Kerr modes with pair creation on a tetrahedron

The a are boson annihilation operators, with no limit on the numbers n = a†a. Enclose the lowest eigenvalue E₀ of
  (a) H = −2a₁†a₁ − 4a₂†a₂ − 4a₃†a₃ − 4a₄†a₄ + 3a₁†²a₁² + a₂†²a₂² + a₃†²a₃² + a₄†²a₄² − (12a₁ + 12a₂ + 12a₃ + 12a₄ + 4a₁a₂ + 4a₁a₃ + 4a₁a₄ + 4a₂a₃ + 4a₂a₄ + 4a₃a₄ + h.c.)
  (b) H = −8a₁†a₁ − 8a₂†a₂ − 8a₃†a₃ − 8a₄†a₄ + 2a₁†²a₁² + 2a₂†²a₂² + 2a₃†²a₃² + 2a₄†²a₄² − (6a₁ + 6a₂ + 6a₃ + 6a₄ + 3a₁a₂ + 3a₁a₃ + 3a₁a₄ + 3a₂a₃ + 3a₂a₄ + 3a₃a₄ + h.c.)
  (c) H = −2a₁†a₁ − 4a₂†a₂ − 2a₃†a₃ − 2a₄†a₄ + 2a₁†²a₁² + 3a₂†²a₂² + 2a₃†²a₃² + 2a₄†²a₄² − (12a₁ + 2a₂ + 12a₃ + 12a₄ + 6a₁a₂ + 3a₁a₃ + 3a₁a₄ + 6a₂a₃ + 6a₂a₄ + 3a₃a₄ + h.c.)
  (d) H = a₂†a₂ + a₁†²a₁² + 2a₂†²a₂² + a₃†²a₃² + a₄†²a₄² − (12a₁ + 2a₂ + 6a₃ + 6a₄ + 6a₁a₂ + 3a₁a₃ + 3a₁a₄ + 3a₂a₃ + 3a₂a₄ + 4a₃a₄ + h.c.)

(a) With |A|² = A†A, put each term that changes the n's into a square:
  (2/3)|3a₁ − 2a₂†|² = 8/3 + 6a₁†a₁ + (8/3)a₂†a₂ − (4a₁a₂ + h.c.)
  (2/3)|3a₁ − 2a₃†|² = 8/3 + 6a₁†a₁ + (8/3)a₃†a₃ − (4a₁a₃ + h.c.)
  (2/3)|3a₁ − 2a₄†|² = 8/3 + 6a₁†a₁ + (8/3)a₄†a₄ − (4a₁a₄ + h.c.)
  4|a₂ − a₃†|² = 4 + 4a₂†a₂ + 4a₃†a₃ − (4a₂a₃ + h.c.)
  4|a₂ − a₄†|² = 4 + 4a₂†a₂ + 4a₄†a₄ − (4a₂a₄ + h.c.)
  4|a₃ − a₄†|² = 4 + 4a₃†a₃ + 4a₄†a₄ − (4a₃a₄ + h.c.)
  6|−2 + a₁|² = 24 + 6a₁†a₁ − (12a₁ + h.c.)
  4|−3 + a₂|² = 36 + 4a₂†a₂ − (12a₂ + h.c.)
  4|−3 + a₃|² = 36 + 4a₃†a₃ − (12a₃ + h.c.)
  4|−3 + a₄|² = 36 + 4a₄†a₄ − (12a₄ + h.c.)
Since a†²a² = n(n − 1), what is left is −152 and a function of each whole number n:
  3n₁(n₁ − 1) − 26n₁ ≥ −70, at n₁ = 5
  n₂(n₂ − 1) − (56/3)n₂ ≥ −290/3, at n₂ = 10
  n₃(n₃ − 1) − (56/3)n₃ ≥ −290/3, at n₃ = 10
  n₄(n₄ − 1) − (56/3)n₄ ≥ −290/3, at n₄ = 10
The squares are nonnegative, so adding all this gives E₀ ≥ −512.

For an upper bound, take coherent states with α = (2, 3, 3, 3), which replace each a and a† by its α. Then ⟨H⟩ = −2·4 − 4·9 − 4·9 − 4·9 + 3·16 + 81 + 81 + 81 − 24·2 − 24·3 − 24·3 − 24·3 − 8·6 − 8·6 − 8·6 − 8·9 − 8·9 − 8·9 = −449.

Hence −512 ≤ E₀ ≤ −449, a gap of 14% of the trial energy's depth below the vacuum (at 0).

(b) Take
  3|a₁ − a₂†|² = 3 + 3a₁†a₁ + 3a₂†a₂ − (3a₁a₂ + h.c.)
  3|a₁ − a₃†|² = 3 + 3a₁†a₁ + 3a₃†a₃ − (3a₁a₃ + h.c.)
  3|a₁ − a₄†|² = 3 + 3a₁†a₁ + 3a₄†a₄ − (3a₁a₄ + h.c.)
  3|a₂ − a₃†|² = 3 + 3a₂†a₂ + 3a₃†a₃ − (3a₂a₃ + h.c.)
  3|a₂ − a₄†|² = 3 + 3a₂†a₂ + 3a₄†a₄ − (3a₂a₄ + h.c.)
  3|a₃ − a₄†|² = 3 + 3a₃†a₃ + 3a₄†a₄ − (3a₃a₄ + h.c.)
  3|−2 + a₁|² = 12 + 3a₁†a₁ − (6a₁ + h.c.)
  3|−2 + a₂|² = 12 + 3a₂†a₂ − (6a₂ + h.c.)
  3|−2 + a₃|² = 12 + 3a₃†a₃ − (6a₃ + h.c.)
  3|−2 + a₄|² = 12 + 3a₄†a₄ − (6a₄ + h.c.)
What is left is −66 and
  2n₁(n₁ − 1) − 20n₁ ≥ −60, at n₁ = 5
  2n₂(n₂ − 1) − 20n₂ ≥ −60, at n₂ = 5
  2n₃(n₃ − 1) − 20n₃ ≥ −60, at n₃ = 5
  2n₄(n₄ − 1) − 20n₄ ≥ −60, at n₄ = 5
So E₀ ≥ −306.

For an upper bound, take coherent states with α = (2.2, 2.2, 2.2, 2.2). Then ⟨H⟩ = −8·4.84 − 8·4.84 − 8·4.84 − 8·4.84 + 2·23.4256 + 2·23.4256 + 2·23.4256 + 2·23.4256 − 12·2.2 − 12·2.2 − 12·2.2 − 12·2.2 − 6·4.84 − 6·4.84 − 6·4.84 − 6·4.84 − 6·4.84 − 6·4.84 = −247.3152.

Hence −306 ≤ E₀ ≤ −247.3152, a gap of 24% of the trial energy's depth below the vacuum (at 0).

(c) Take
  6|a₁ − a₂†|² = 6 + 6a₁†a₁ + 6a₂†a₂ − (6a₁a₂ + h.c.)
  3|a₁ − a₃†|² = 3 + 3a₁†a₁ + 3a₃†a₃ − (3a₁a₃ + h.c.)
  3|a₁ − a₄†|² = 3 + 3a₁†a₁ + 3a₄†a₄ − (3a₁a₄ + h.c.)
  6|a₂ − a₃†|² = 6 + 6a₂†a₂ + 6a₃†a₃ − (6a₂a₃ + h.c.)
  6|a₂ − a₄†|² = 6 + 6a₂†a₂ + 6a₄†a₄ − (6a₂a₄ + h.c.)
  3|a₃ − a₄†|² = 3 + 3a₃†a₃ + 3a₄†a₄ − (3a₃a₄ + h.c.)
  6|−2 + a₁|² = 24 + 6a₁†a₁ − (12a₁ + h.c.)
  |−2 + a₂|² = 4 + a₂†a₂ − (2a₂ + h.c.)
  6|−2 + a₃|² = 24 + 6a₃†a₃ − (12a₃ + h.c.)
  6|−2 + a₄|² = 24 + 6a₄†a₄ − (12a₄ + h.c.)
What is left is −103 and
  2n₁(n₁ − 1) − 20n₁ ≥ −60, at n₁ = 5
  3n₂(n₂ − 1) − 23n₂ ≥ −56, at n₂ = 4
  2n₃(n₃ − 1) − 20n₃ ≥ −60, at n₃ = 5
  2n₄(n₄ − 1) − 20n₄ ≥ −60, at n₄ = 5
So E₀ ≥ −339.

For an upper bound, take coherent states with α = (2.2, 2, 2.2, 2.2). Then ⟨H⟩ = −2·4.84 − 4·4 − 2·4.84 − 2·4.84 + 2·23.4256 + 3·16 + 2·23.4256 + 2·23.4256 − 24·2.2 − 4·2 − 24·2.2 − 24·2.2 − 12·4.4 − 6·4.84 − 6·4.84 − 12·4.4 − 12·4.4 − 6·4.84 = −268.4064.

Hence −339 ≤ E₀ ≤ −268.4064, a gap of 26% of the trial energy's depth below the vacuum (at 0).

(d) Take
  (1/2)|3a₁ − 4a₂†|² = 8 + (9/2)a₁†a₁ + 8a₂†a₂ − (6a₁a₂ + h.c.)
  3|a₁ − a₃†|² = 3 + 3a₁†a₁ + 3a₃†a₃ − (3a₁a₃ + h.c.)
  3|a₁ − a₄†|² = 3 + 3a₁†a₁ + 3a₄†a₄ − (3a₁a₄ + h.c.)
  (1/4)|4a₂ − 3a₃†|² = 9/4 + 4a₂†a₂ + (9/4)a₃†a₃ − (3a₂a₃ + h.c.)
  (1/4)|4a₂ − 3a₄†|² = 9/4 + 4a₂†a₂ + (9/4)a₄†a₄ − (3a₂a₄ + h.c.)
  4|a₃ − a₄†|² = 4 + 4a₃†a₃ + 4a₄†a₄ − (4a₃a₄ + h.c.)
  4|−3 + a₁|² = 36 + 4a₁†a₁ − (12a₁ + h.c.)
  |−2 + a₂|² = 4 + a₂†a₂ − (2a₂ + h.c.)
  (3/5)|−5 + 2a₃|² = 15 + (12/5)a₃†a₃ − (6a₃ + h.c.)
  (3/5)|−5 + 2a₄|² = 15 + (12/5)a₄†a₄ − (6a₄ + h.c.)
What is left is −185/2 and
  n₁(n₁ − 1) − (29/2)n₁ ≥ −60, at n₁ = 8
  2n₂(n₂ − 1) − 16n₂ ≥ −40, at n₂ = 4
  n₃(n₃ − 1) − (233/20)n₃ ≥ −399/10, at n₃ = 6
  n₄(n₄ − 1) − (233/20)n₄ ≥ −399/10, at n₄ = 6
So E₀ ≥ −2723/10 = −272.3.

For an upper bound, take coherent states with α = (2.5, 2, 2.5, 2.5). Then ⟨H⟩ = 4 + 39.0625 + 2·16 + 39.0625 + 39.0625 − 24·2.5 − 4·2 − 12·2.5 − 12·2.5 − 12·5 − 6·6.25 − 6·6.25 − 6·5 − 6·5 − 8·6.25 = −219.8125.

Hence −272.3 ≤ E₀ ≤ −219.8125, a gap of 24% of the trial energy's depth below the vacuum (at 0).